A Jastrow factor for the transverse-field Ising model on a graph of seven sites and nine bonds

Each site has a spin ½ with Pauli matrices X, Y, Z, and a string is a product of these. Enclose the lowest eigenvalue E₀ of
  (a) H = −Z₁Z₂ − Z₁Z₃ + 3Z₁Z₄ − Z₂Z₅ − Z₃Z₆ + 3Z₄Z₅ + 3Z₄Z₆ − Z₅Z₇ − Z₆Z₇ − X₁ − X₂ − X₃ − 2X₄ − X₅ − X₆ − X₇
  (b) H = 3Z₁Z₂ + 3Z₁Z₃ + 3Z₁Z₄ + 3Z₂Z₅ + 3Z₃Z₆ + 3Z₄Z₅ + 3Z₄Z₆ + 3Z₅Z₇ + 3Z₆Z₇ − X₁ − X₂ − X₃ − X₄ − X₅ − X₆ − X₇

Bounds are rounded outwards (lower ones down, upper ones up). Percentages come from the rounded numbers as printed.

(a) Call a bond broken if its ZZ term is positive, and let ψ be the product of a factor x for each broken bond. No off-diagonal element of H is positive, so the least value of Hψ/ψ is a lower bound (Barta). Flipping a spin multiplies ψ by x for each of its bonds that breaks, and by 1/x for each that heals. Divide the size of each ZZ coupling into shares for its first and second site. Then Hψ/ψ is a sum over sites of a field term, the coefficient of X times those factors, and a bond term, the shares of the broken bonds minus those of the others. Each site can be minimized separately. Take
bond | x | shares of its two sites
1–2 | 3/5 | 1/2, 1/2
1–3 | 3/5 | 1/4, 3/4
1–4 | 3/5 | 3/2, 3/2
2–5 | 3/5 | 1/2, 1/2
3–6 | 3/5 | 1/2, 1/2
4–5 | 3/5 | 3/2, 3/2
4–6 | 3/5 | 3/2, 3/2
5–7 | 3/5 | 1/4, 3/4
6–7 | 3/5 | 1/4, 3/4
Each line names a site's bonds, and gives its field term plus its bond term for every pattern, in binary order with 1 for broken (00, 01, 10, 11 for two bonds):
  site 1 (1–2, 1–3, 1–4), x = (3/5, 3/5, 3/5), shares (1/2, 1/4, 3/2): −27/125 − 9/4, −3/5 + 3/4, −3/5 − 7/4, −5/3 + 5/4, −3/5 − 5/4, −5/3 + 7/4, −5/3 − 3/4, −125/27 + 9/4; least −1233/500
  site 2 (1–2, 2–5), x = (3/5, 3/5), shares (1/2, 1/2): −9/25 − 1, −1, −1, −25/9 + 1; least −16/9
  site 3 (1–3, 3–6), x = (3/5, 3/5), shares (3/4, 1/2): −9/25 − 5/4, −1 − 1/4, −1 + 1/4, −25/9 + 5/4; least −161/100
  site 4 (1–4, 4–5, 4–6), x = (3/5, 3/5, 3/5), shares (3/2, 3/2, 3/2): −54/125 − 9/2, −6/5 − 3/2, −6/5 − 3/2, −10/3 + 3/2, −6/5 − 3/2, −10/3 + 3/2, −10/3 + 3/2, −250/27 + 9/2; least −1233/250
  sites 5 (2–5, 4–5, 5–7) and 6 (3–6, 4–6, 6–7), x = (3/5, 3/5, 3/5), shares (1/2, 3/2, 1/4): −27/125 − 9/4, −3/5 − 7/4, −3/5 + 3/4, −5/3 + 5/4, −3/5 − 5/4, −5/3 − 3/4, −5/3 + 7/4, −125/27 + 9/4; least −1233/500
  site 7 (5–7, 6–7), x = (3/5, 3/5), shares (3/4, 3/4): −9/25 − 3/2, −1, −1, −25/9 + 3/2; least −93/50
So E₀ ≥ −1233/500 − 16/9 − 161/100 − 1233/250 − 1233/500 − 1233/500 − 93/50 = −791/45 ≥ −17.5778.

For an upper bound, take these blocks side by side (unnormalized, with Z = 1 on ↑):
  |↑⟩ + 7|↓⟩ on site 1, with ⟨X₁⟩ = 7/25, ⟨Z₁⟩ = −24/25
  |↑⟩ + 4|↓⟩ on site 2, with ⟨X₂⟩ = 8/17, ⟨Z₂⟩ = −15/17
  |↑⟩ + 4|↓⟩ on site 3, with ⟨X₃⟩ = 8/17, ⟨Z₃⟩ = −15/17
  7|↑⟩ + |↓⟩ on site 4, with ⟨X₄⟩ = 7/25, ⟨Z₄⟩ = 24/25
  |↑⟩ + 7|↓⟩ on site 5, with ⟨X₅⟩ = 7/25, ⟨Z₅⟩ = −24/25
  |↑⟩ + 7|↓⟩ on site 6, with ⟨X₆⟩ = 7/25, ⟨Z₆⟩ = −24/25
  |↑⟩ + 4|↓⟩ on site 7, with ⟨X₇⟩ = 8/17, ⟨Z₇⟩ = −15/17
A term's mean is the product of its parts' means in the blocks. This gives ⟨H⟩ = −(−24/25)·(−15/17) − (−24/25)·(−15/17) + 3·(−24/25)·(24/25) − (−15/17)·(−24/25) − (−15/17)·(−24/25) + 3·(24/25)·(−24/25) + 3·(24/25)·(−24/25) − (−24/25)·(−15/17) − (−24/25)·(−15/17) − 7/25 − 8/17 − 8/17 − 2·(7/25) − 7/25 − 7/25 − 8/17 ≤ −16.1885.

Hence −17.5778 ≤ E₀ ≤ −16.1885, a gap of 8.6% of the trial energy's depth below the spectrum's mean (at 0). Numerically (uncertified) E₀ ≈ −16.2568, so the lower bound has 95% of the slack.

(b) Take
bond | x | shares of its two sites
1–2 | 2/5 | 3/2, 3/2
1–3 | 2/5 | 3/2, 3/2
1–4 | 3/5 | 9/4, 3/4
2–5 | 2/5 | 3/2, 3/2
3–6 | 2/5 | 3/2, 3/2
4–5 | 3/5 | 3/4, 9/4
4–6 | 3/5 | 3/4, 9/4
5–7 | 2/5 | 3/2, 3/2
6–7 | 2/5 | 3/2, 3/2
The site terms are
  site 1 (1–2, 1–3, 1–4), x = (2/5, 2/5, 3/5), shares (3/2, 3/2, 9/4): −12/125 − 21/4, −4/15 − 3/4, −3/5 − 9/4, −5/3 + 9/4, −3/5 − 9/4, −5/3 + 9/4, −15/4 + 3/4, −125/12 + 21/4; least −2673/500
  sites 2 (1–2, 2–5), 3 (1–3, 3–6) and 7 (5–7, 6–7), x = (2/5, 2/5), shares (3/2, 3/2): −4/25 − 3, −1, −1, −25/4 + 3; least −13/4
  site 4 (1–4, 4–5, 4–6), x = (3/5, 3/5, 3/5), shares (3/4, 3/4, 3/4): −27/125 − 9/4, −3/5 − 3/4, −3/5 − 3/4, −5/3 + 3/4, −3/5 − 3/4, −5/3 + 3/4, −5/3 + 3/4, −125/27 + 9/4; least −1233/500
  sites 5 (2–5, 4–5, 5–7) and 6 (3–6, 4–6, 6–7), x = (2/5, 3/5, 2/5), shares (3/2, 9/4, 3/2): −12/125 − 21/4, −3/5 − 9/4, −4/15 − 3/4, −5/3 + 9/4, −3/5 − 9/4, −15/4 + 3/4, −5/3 + 9/4, −125/12 + 21/4; least −2673/500
So E₀ ≥ −2673/500 − 13/4 − 13/4 − 1233/500 − 2673/500 − 2673/500 − 13/4 = −28.254.

For an upper bound, take the uniform mixture with Z₁Z₂ = Z₁Z₃ = Z₄Z₅ = Z₃Z₆ = Z₄Z₆ = Z₆Z₇ = −1. Only products of the fixed strings have nonzero means, so ⟨Z₁Z₄⟩ = ⟨Z₂Z₅⟩ = ⟨Z₅Z₇⟩ = −1, ⟨X₁⟩ = ⟨X₂⟩ = ⟨X₃⟩ = ⟨X₄⟩ = ⟨X₅⟩ = ⟨X₆⟩ = ⟨X₇⟩ = 0. This gives ⟨H⟩ = 3·(−1) + 3·(−1) + 3·(−1) + 3·(−1) + 3·(−1) + 3·(−1) + 3·(−1) + 3·(−1) + 3·(−1) = −27.

Hence −28.254 ≤ E₀ ≤ −27, a gap of 4.6% of the trial energy's depth below the spectrum's mean (at 0). Numerically E₀ ≈ −27.4730, so the lower bound has 62% of the slack.